15 pairs in 30 levels of a rectangular box, with constant pairing

A grain has 30 twofold levels at ε₁, …, ε₃₀ = 0, 1.7, 2.8, 3.9, 4.5, 8.4, 9.3, 9.5, 10, 10.6, 11, 11.2, 13.2, 13.9, 15.6, 16.2, 17.7, 18.4, 19.5, 21.2, 22.3, 23.4, 24, 24, 24.9, 26.2, 27.3, 27.9, 28.8, 29. With b_i† creating a pair in level i and n_i = b_i†b_i = 0 or 1, H = Σ 2ε_i n_i − Σ G_ij b_i†b_j, where G_ij = 0.5 for all i and j. Bound the lowest energy E of 30 electrons that are all paired (1.6×10⁸ states).

Bounds are rounded outwards (lower ones down, upper ones up). Gaps come from the printed numbers.

The best single filling of 15 levels gives E ≤ 251.2 − 7.5 = 243.7. Second-order perturbation theory lowers that by 0.5²/1.2 + 0.5²/4.2 + 0.5²/4.6 + 0.5²/5.6 + … (225 terms) ≈ 2.569, to 241.131, which the bounds below show to be over E. ⟨H⟩ is linear in the positive matrix P_ij = ⟨b_i†b_j⟩ of trace 15, and a single pair's energies are ≥ −1.44, 2.32, 4.85, 7.11, …, so E ≥ 15·(−1.44) = −21.60. Yang's cap of 15·16/30 = 8 on P's eigenvalues gives E ≥ 8·(−1.44) + 7·2.32 ≥ 4.72.

Projected BCS gives E ≤ 233.914, a gain of 9.786 on the single filling, and gaps are shares of that. Minimizing ⟨H⟩ under more and more conditions that every state obeys (⪰ 0 marks a Gram matrix) gives lower bounds:
(1) P ⪰ 0, ⟨n_i⟩ ≤ 1 and Σ⟨n_i⟩ = 15 (465 moments, 0.3 s): E ≥ 96.953, gap 1400%. This optimum has |P(1,2)| = 1.00, above √((1 − ⟨n₁⟩)(1 − ⟨n₂⟩)) = √((1 − 1.00)(1 − 1.00)), which (2) forbids.
(2) Holes, ⟨b_i b_j†⟩ ⪰ 0 (465 moments, 0.4 s): E ≥ 219.043, gap 152%.
(3) Positive density matrices for all 435 sets of two levels (900 moments, 2 s): E ≥ 219.043, no gain to these digits.
(4) ⟨n_i n_j⟩ ⪰ 0 and Σ_j ⟨n_i n_j⟩ = 15⟨n_i⟩ (900 moments, 2 s): E ≥ 232.878, gap 11%.
(5) The 60 matrices ⟨m b_i†b_j + (1 − m) b_j b_i†⟩ ⪰ 0, with m = n_k or 1 − n_k and i, j ≠ k (900 moments, 4 s): E ≥ 232.878, no gain to these digits.
At (5), dropping (2) gives 232.750, (3) gives 219.735 and (4) gives 227.244.

Some of the moments at some of these optima (uncertified), beside the trial states':
optimum | (1) | (2) | (4) | projected BCS
⟨n₁⟩ | 1.00 | 0.95 | 0.98 | 0.98
⟨n₁₂⟩ | 1.00 | 0.54 | 0.89 | 0.89
⟨n₁₃⟩ | 0.62 | 0.50 | 0.81 | 0.80
⟨n₁₄⟩ | 0.49 | 0.50 | 0.76 | 0.75
⟨n₁₅⟩ | 0.31 | 0.50 | 0.55 | 0.55
⟨n₁₆⟩ | 0.27 | 0.50 | 0.45 | 0.46
⟨n₁₇⟩ | 0.20 | 0.50 | 0.26 | 0.27
⟨n₁₈⟩ | 0.18 | 0.50 | 0.21 | 0.22
⟨n₁₉⟩ | 0.15 | 0.50 | 0.15 | 0.15
⟨n₃₀⟩ | 0.05 | 0.09 | 0.02 | 0.02
P(15,1) | 0.56 | 0.16 | 0.06 | 0.07
P(15,14) | 0.39 | 0.50 | 0.24 | 0.24
P(15,16) | 0.29 | 0.50 | 0.38 | 0.28
P(15,17) | 0.25 | 0.50 | 0.27 | 0.25
P(15,30) | 0.12 | 0.21 | 0.08 | 0.08
P's top eigenvalue | 15.00 | 8.67 | 3.19 | 3.16

In all, E is 232.878 to 233.914, with the lower bound from step (4), whose own certificate isn't printed. Other sectors are bounded by separate runs of step (5) and of the trial states. A single electron added to level 16 blocks it and brings ε = 16.2, for an energy of 252.680 to 253.696, while 15 pairs have 232.878 to 233.914 and 16 have 265.314 to 266.350. The first minus the mean of the other two, an odd–even difference, is 2.548 to 4.600, so an unpaired electron in this level costs energy.